Low levels of the Cornell potential for bottomonium, bounded by tangent power laws

In the continuum in three dimensions, H = −0.2∇² + V(r), in GeV and GeV⁻¹, for two quarks of mass 5, with V(r) = −0.25/r + 0.15r. A level (n,ℓ) has n radial nodes and angular momentum ℓ. Bound (0,0), (0,1), (1,0), (0,2), (0,3), (2,0), (1,2), (0,4) and (1,3), with errors relative to each level's kinetic energy.

Bounds are rounded outwards (lower ones down, upper ones up). Errors and gaps come from the printed numbers.

Here V′ = 0.25/r² + 0.15 is positive, and V″ = −0.5/r³. If V is a convex function of h(r), each tangent c + a h lies below V and bounds every level from below, by min–max. Concavity gives upper bounds. Any contact radius t is valid. The tables round the best t, and give the tangent's a and c, the level in the potential a h, and the bound that results. Errors are measured from the middle of the node count's intervals, in the last table.

For h = −1/r, rV″ + 2V′ = 0.3 is positive, so V is convex in h. Then a = 0.25 + 0.15t² and c = 0.3t. The Coulomb levels give E ≥ c − 1.25a²/N², with N = n + ℓ + 1. This is best where t³V′ = 0.25t + 0.15t³ equals 0.4N².
level | N | t | a | c | level of a h | lower | error
(0,0) | 1 | 1 | 0.4000 | 0.3000 | −0.2000 | 0.100 | 27%
(0,1) | 2 | 1.95 | 0.8204 | 0.5850 | −0.2103 | 0.374 | 25%
(1,0) | 2 | 1.95 | 0.8204 | 0.5850 | −0.2103 | 0.374 | 57%
(0,2) | 3 | 2.7 | 1.3435 | 0.8100 | −0.2507 | 0.559 | 19%
(0,3) | 4 | 3.3 | 1.8835 | 0.9900 | −0.2772 | 0.712 | 16%
(2,0) | 3 | 2.7 | 1.3435 | 0.8100 | −0.2507 | 0.559 | 70%
(1,2) | 4 | 3.3 | 1.8835 | 0.9900 | −0.2772 | 0.712 | 42%
(0,4) | 5 | 3.9 | 2.5315 | 1.1700 | −0.3204 | 0.849 | 13%
(1,3) | 5 | 3.9 | 2.5315 | 1.1700 | −0.3204 | 0.849 | 35%

For h = r², rV″ − V′ = −0.75/r² − 0.15 is negative, so V is concave in h. Then a = 0.025(5 + 3t²)/t³ and c = 0.075(t − 5/t). The oscillator gives E ≤ c + M√(0.2a), with M = 4n + 2ℓ + 3. This is best where t³V′ = 0.25t + 0.15t³ equals 0.1M².
level | M | t | a | c | level of a h | upper | error
(0,0) | 3 | 1.51 | 0.08597 | −0.1351 | 0.3934 | 0.259 | 42%
(0,1) | 5 | 2.3 | 0.04288 | 0.0095 | 0.4630 | 0.473 | 18%
(1,0) | 7 | 3 | 0.02963 | 0.1000 | 0.5389 | 0.639 | 38%
(0,2) | 7 | 3 | 0.02963 | 0.1000 | 0.5389 | 0.639 | 11%
(0,3) | 9 | 3.6 | 0.0235125 | 0.165833 | 0.617173 | 0.784 | 8.0%
(2,0) | 11 | 4.2 | 0.01954 | 0.2257 | 0.6877 | 0.914 | 33%
(1,2) | 11 | 4.2 | 0.01954 | 0.2257 | 0.6877 | 0.914 | 18%
(0,4) | 11 | 4.2 | 0.01954 | 0.2257 | 0.6877 | 0.914 | 6.1%
(1,3) | 13 | 4.7 | 0.01716 | 0.2727 | 0.7616 | 1.035 | 15%

For h = r, V″ = −0.5/r³ is negative, so V is concave in h. Then a = 0.25/t² + 0.15 and c = −0.5/t. By scaling, E ≤ c + 0.2ε(5a)^(2/3), where ε is a node-count bound for −∇² + r.
level | ε | t | a | c | level of a h | upper | error
(0,0) | 2.3382 | 1.4 | 0.27755 | −0.3571 | 0.5818 | 0.225 | 27%
(0,1) | 3.3613 | 2.2 | 0.20165 | −0.2273 | 0.6760 | 0.449 | 7.7%
(1,0) | 4.088 | 2.8 | 0.1819 | −0.1786 | 0.7675 | 0.589 | 20%
(0,2) | 4.2482 | 2.9 | 0.179727 | −0.17241 | 0.79121 | 0.6188 | 3.3%
(0,3) | 5.051 | 3.6 | 0.16929 | −0.13889 | 0.90394 | 0.7651 | 1.8%
(2,0) | 5.5206 | 3.9 | 0.16644 | −0.1282 | 0.9769 | 0.849 | 14%
(1,2) | 5.6298 | 4 | 0.165625 | −0.1250 | 0.9929 | 0.868 | 4.6%
(0,4) | 5.7945 | 4.1 | 0.164872 | −0.12195 | 1.01888 | 0.8970 | 1.1%
(1,3) | 6.3322 | 4.5 | 0.16235 | −0.1111 | 1.1020 | 0.991 | 2.9%

A validated node count gives the true levels. They are shown with the gap between the best bounds above, the uncertified kinetic energy and mean radius, and the local power 1 + rV″/V′ there:
level | E between | envelope gap | ⟨T⟩ | ⟨r⟩ | power
(0,0) | 0.1619 and 0.1620 | 54% | 0.230 | 1.31 | 0.01
(0,1) | 0.4311 and 0.4312 | 32% | 0.232 | 2.21 | 0.49
(1,0) | 0.5331 and 0.5332 | 77% | 0.278 | 2.71 | 0.63
(0,2) | 0.61015 and 0.61016 | 22% | 0.266 | 2.92 | 0.67
(0,3) | 0.75977 and 0.75978 | 17% | 0.304 | 3.55 | 0.77
(2,0) | 0.7994 and 0.7995 | 84% | 0.344 | 3.81 | 0.79
(1,2) | 0.8524 and 0.8525 | 46% | 0.337 | 3.96 | 0.81
(0,4) | 0.89331 and 0.89332 | 14% | 0.341 | 4.11 | 0.82
(1,3) | 0.9803 and 0.9804 | 38% | 0.371 | 4.50 | 0.85

Of the eight steps between these levels in order of energy, the envelopes prove (0,0) < (0,1) and (0,2) < (0,3). Convexity in −1/r itself (Baumgartner–Grosse–Martin) puts (1,0) above (0,1), (1,2) above (0,3) and (1,3) above (0,4), in fact by 0.10, 0.093 and 0.087. Concavity in r² puts (1,0) below (0,2), (2,0) below (1,2) and (1,2) below (0,4), in fact by 0.077, 0.053 and 0.041.